Density-matrix conditions for 1,5-naphthyridine in the extended Hubbard model

The molecule is C₈H₆N₂, with the SMILES c1cnc2cccnc2c1. Its 10 heavy atoms, numbered in that order, have one π orbital each, and the 11 bonds are 1–2–…–10, 1–10 and 4–9. The Hamiltonian is H = −t Σ hᵢⱼ + Σ εᵢnᵢ + U Σ nᵢ↑nᵢ↓ + V Σ (nᵢ − 1)(nⱼ − 1), where hᵢⱼ = Σσ (c†ᵢσ cⱼσ + h.c.) hops along a bond. Here t = 1, U = 8 and V = 1 on the bonds, so energies are in units of t. The site energy εᵢ is −0.5 on nitrogens 3 and 8, and 0 elsewhere.

We bound E₀, the lowest energy of this finite lattice model with 10 π electrons and any spin, by minimizing ⟨H⟩ under conditions that every two-electron density matrix obeys. The dual solutions are verified in interval arithmetic.

Bounds are rounded outwards (lower ones down, upper ones up, after a tiny safety margin that can shift even round values). Gaps, gains and their percentages come from the printed numbers.

The Hückel levels are −2.410, −1.746, −1.430, −1, −0.807, 0.450, 1, 1.141, 1.577 and 2.226, so 10 free electrons close a shell below a gap of 1.257. The best determinant found, which breaks spin symmetry with |n↑ − n↓| up to 0.92, gives E₀ ≤ −4.059 and a Lanczos vector of spin 0 over 63,504 determinants gives E₀ ≤ −5.005, a correlation energy of 0.946.

Averaged over spin rotations and the symmetry (1↔6, 2↔7, 3↔8, 4↔9, 5↔10), the one- and two-electron density matrices have 1355 distinct entries, which fix ⟨H⟩ and are tied by ⟨Σnᵢ⟩ = 10 and ⟨c†c(Σnᵢ − 10)⟩ = 0. Condition D asks for ⟨A†A⟩ ≥ 0 for every combination A of products cc, which gives blocks of 55 singlet and 45 triplet pairs. Alone, it lets all 45 electron pairs take the ground state of two electrons with the one-body terms divided by 9, after the products of charges are expanded. That energy is at least −0.9504 for a singlet and −0.9302 for a triplet, so E₀ ≥ 11 + 45×(−0.9504) = −31.7680. This puts 7.06 electrons in one orbital.

Q does the same for c†c†, and G for c†c less a constant, with 100 charge and 100 spin operators. T1 and T2 ask for ⟨A†A + AA†⟩ ≥ 0 with A made of ccc or of c†cc, in which three-electron terms cancel. Here their terms lie on at most two atoms or on one of the 14 connected triples. Symmetry splits the blocks further.

conditions | largest block | seconds | E₀ ≥ | gap/correlation energy
DQ | 30 | 1.3 | −12.001 | 740%
DG | 50 | 6.1 | −5.737 | 77%
DQG | 50 | 7.2 | −5.622 | 65%
DQG + T1 | 59 | 9.4 | −5.503 | 53%
DQG + T2 terms within a bond | 50 | 7.8 | −5.596 | 62%
DQG + T2 terms on any two atoms | 140 | 12 | −5.272 | 28%
DQG + T1 + T2 | 182 | 23 | −5.200 | 21%

The optima found violate the missing conditions by these lowest eigenvalues, for A with a unit vector of coefficients over distinct products of spin orbitals.

optimum | Q (singlet, triplet) | G (charge, spin) | T1 (spin ½, 3/2) | T2 (spin ½, 3/2)
D | −3.2, −3.2 | −12, −28 | −2.6, −1.8 | −13, −12
DQ | imposed | −1.1, −1.3 | −0.50, −0.34 | −1.3, −1.3
DG | −0.057, −0.024 | imposed | −0.047, −0.037 | −0.065, −0.063
DQG | imposed | imposed | −0.019, −0.015 | −0.058, −0.070
DQG + T1 | imposed | imposed | imposed | −0.054, −0.066

A most violated T2 operator at the DQG optimum has 0%, 84% and 16% of its weight on one, two and three atoms. Of the 0.422 that T1 and T2 gain together, T1 alone brings 28% and T2 within bonds 6%. Taking one block out of DQG lowers its unrounded bound by 6.378 for G's charge block, 0.438 for G's spin block, 0.105 for Q's singlets and 0.103 for D's singlets, and by under 0.001 for D's triplets or Q's triplets. Some of the uncertified optimal moments compare with the symmetry-averaged trial state's as follows.

moment | DQ | DQG | all five | trial state
⟨n₁⟩ | 1.000 | 0.998 | 0.999 | 0.999
⟨n₂⟩ | 1.000 | 0.994 | 0.993 | 0.994
⟨n₃⟩ | 1.000 | 1.016 | 1.016 | 1.013
⟨n₄⟩ | 1.000 | 0.994 | 0.994 | 0.995
⟨n₅⟩ | 1.000 | 0.998 | 0.998 | 0.999
⟨n₁↑n₁↓⟩ | 0.000 | 0.046 | 0.048 | 0.047
⟨n₂↑n₂↓⟩ | 0.000 | 0.045 | 0.045 | 0.045
⟨n₃↑n₃↓⟩ | 0.000 | 0.055 | 0.057 | 0.054
⟨n₄↑n₄↓⟩ | 0.000 | 0.055 | 0.061 | 0.059
⟨n₅↑n₅↓⟩ | 0.000 | 0.045 | 0.048 | 0.046
⟨h₁₂⟩ | 0.000 | 0.730 | 0.706 | 0.654
⟨h₁,₁₀⟩ | 0.000 | 0.789 | 0.766 | 0.777
⟨h₂₃⟩ | 0.000 | 0.791 | 0.768 | 0.779
⟨h₃₄⟩ | 0.000 | 0.699 | 0.676 | 0.619
⟨h₄₅⟩ | 0.000 | 0.697 | 0.674 | 0.617
⟨S₁·S₂⟩ | 0.000 | −0.416 | −0.381 | −0.350
⟨S₁·S₁₀⟩ | 0.000 | −0.465 | −0.429 | −0.463
⟨S₂·S₃⟩ | 0.000 | −0.464 | −0.428 | −0.462
⟨S₃·S₄⟩ | 0.000 | −0.374 | −0.335 | −0.310
natural occupation 4 | 1.000 | 1.466 | 1.430 | 1.413
natural occupation 5 | 1.000 | 1.357 | 1.310 | 1.335
natural occupation 6 | 1.000 | 0.643 | 0.690 | 0.666
natural occupation 7 | 1.000 | 0.533 | 0.567 | 0.586

As the electron number N varies, the first three rungs give these lower bounds.

N | best determinant | trial spin | E₀ ≤ | DQ | DG | DQG | last gap/correlation energy
8 | −5.879 | 0 | −7.491 | −11.833 | −9.025 | −8.904 | 88%
9 | −5.002 | 1/2 | −6.509 | −12.015 | −8.170 | −7.978 | 97%
10 | −4.059 | 0 | −5.005 | −12.001 | −5.737 | −5.622 | 65%
11 | 2.724 | 1/2 | 1.270 | −4.230 | −1.359 | −0.178 | 100%
12 | 9.584 | 0 | 8.019 | 3.754 | 4.261 | 6.693 | 85%